The ground-state spin of Ni₁₃ as a 13-site fragment of the face-centred cubic lattice

All 13 sites are Ni²⁺ (s = 1). H = Σ J Sᵢ·Sⱼ over 24 bonds (model values, cm⁻¹):
J = 12 on 1–3, 1–6, 2–4, 2–5, 2–7, 2–8, 3–6, 3–7, 3–9, 4–8, 5–7, 5–10, 5–11, 6–7, 6–12, 7–8, 7–9, 7–11, 7–12, 8–11, 9–12, 9–13, 10–11, 12–13
Without diagonalizing, which total spin from 0 to 13 has the least energy E(S)? M is the total Sᶻ.

Bounds are rounded outwards (lower ones down, upper ones up). Differences and the percentage come from the printed bounds.

Lieb–Mattis fails on the loop 1–3–6–1, with its 3 antiferromagnetic bonds. A best collinear state turns 4, 5, 6, 7, 9 down and frustrates 1–3, 2–8, 5–7, 6–7, 7–9, 8–11, 10–11, 12–13, for an energy −288 + 2×96 = −96 and |M| = 3. Others tie with it at |M| = 1 and 5. A matrix-product state certifies E(1) ≤ −208.01. Any sector with a lower bound above that is out.

Split H − 32M into solvable pieces, whose minima add up to a lower bound. S(A) sums the spins on the sites A. M′ is a piece's own M:
  6 S(1,3,6)² − 24M′ is least at spin 1: 6×2 − 24×1 = −12; likewise S(2,4,8)², S(5,10,11)² and S(9,12,13)²
  6 S(2,5,7)² − 8M′ is least at spin 0: 6×0 − 8×0 = 0; likewise S(3,7,9)², S(6,7,12)² and S(7,8,11)²
The pieces' fields total 24 on 1, 4, 10, 13; 24 + 8 = 32 on 2, 3, 5, 6, 8, 9, 11, 12; 4×8 = 32 on 7. The field missing on single spins costs at most 4×8×1 = 32. Subtract the squares' s(s+1) terms, 288. The sum is −4×12 − 32 − 288 = −368, so at M = S, E(S) ≥ −368 + 32S. That reaches −208.01 at S ≈ 4.9997, and excludes S ≥ 5.

A moment bound minimizes ⟨H⟩ requiring only ⟨O†O⟩ ≥ 0 for spin polynomials O of a given degree (at degree 3, scalars and vectors on connected sites), and that S² acts as S(S+1) in the moments used. Optimality adds two facts about a sector's lowest state: ⟨[H, Sᵢ·Sⱼ×Sₖ]⟩ = 0, and ⟨[O, [H, O]]⟩ ≥ 0 for O = Σ c Sᵢ·Sⱼ. Certified bounds on E(S) (costs are for S = 1), with a dash where one wasn't run:
S | multiplets | degree 1 (11 moments, <0.1 s) ≥ | degree 2 (225, 0.1 s) ≥ | + optimality (225, 0.2 s) ≥ | + degree 3 (879, 1 s) ≥ | trial ≤
0 | 11,298 | −285.01 | −221.17 | −218.93 | −212.14 | −206.84
1 | 30,537 | −288.01 | −218.36 | −216.35 | −210.53 | −208.01
2 | 41,262 | −284.79 | −210.99 | −209.16 | −203.77 | −198.60
3 | 42,042 | −275.40 | −199.01 | – | – | –
4 | 35,178 | −260.01 | −181.53 | – | – | –
5 | 24,882 | −240.01 | −158.39 | – | – | –
The spins not listed are already excluded.

Degree 1 removes none; degree 2 removes S = 3 and 4; optimality removes none; degree 3 removes S = 2. E(1) is enclosed to 2.52 cm⁻¹ (1.2% of 208.01). The bounds don't decide between S = 0 and 1. The trial energy for S = 0 is 1.17 cm⁻¹ above that for 1, and E(0) is enclosed to 5.3.

Uncertified mean ⟨Sᶻᵢ⟩ at M = S = 1 in the last relaxation (trial state in brackets): 0.41 (0.47) on {1,4,10,13}, −0.13 (−0.18) on {2,3,5,6,8,9,11,12}, 0.38 (0.54) on {7}. Over all sites they add up to M, apart from rounding.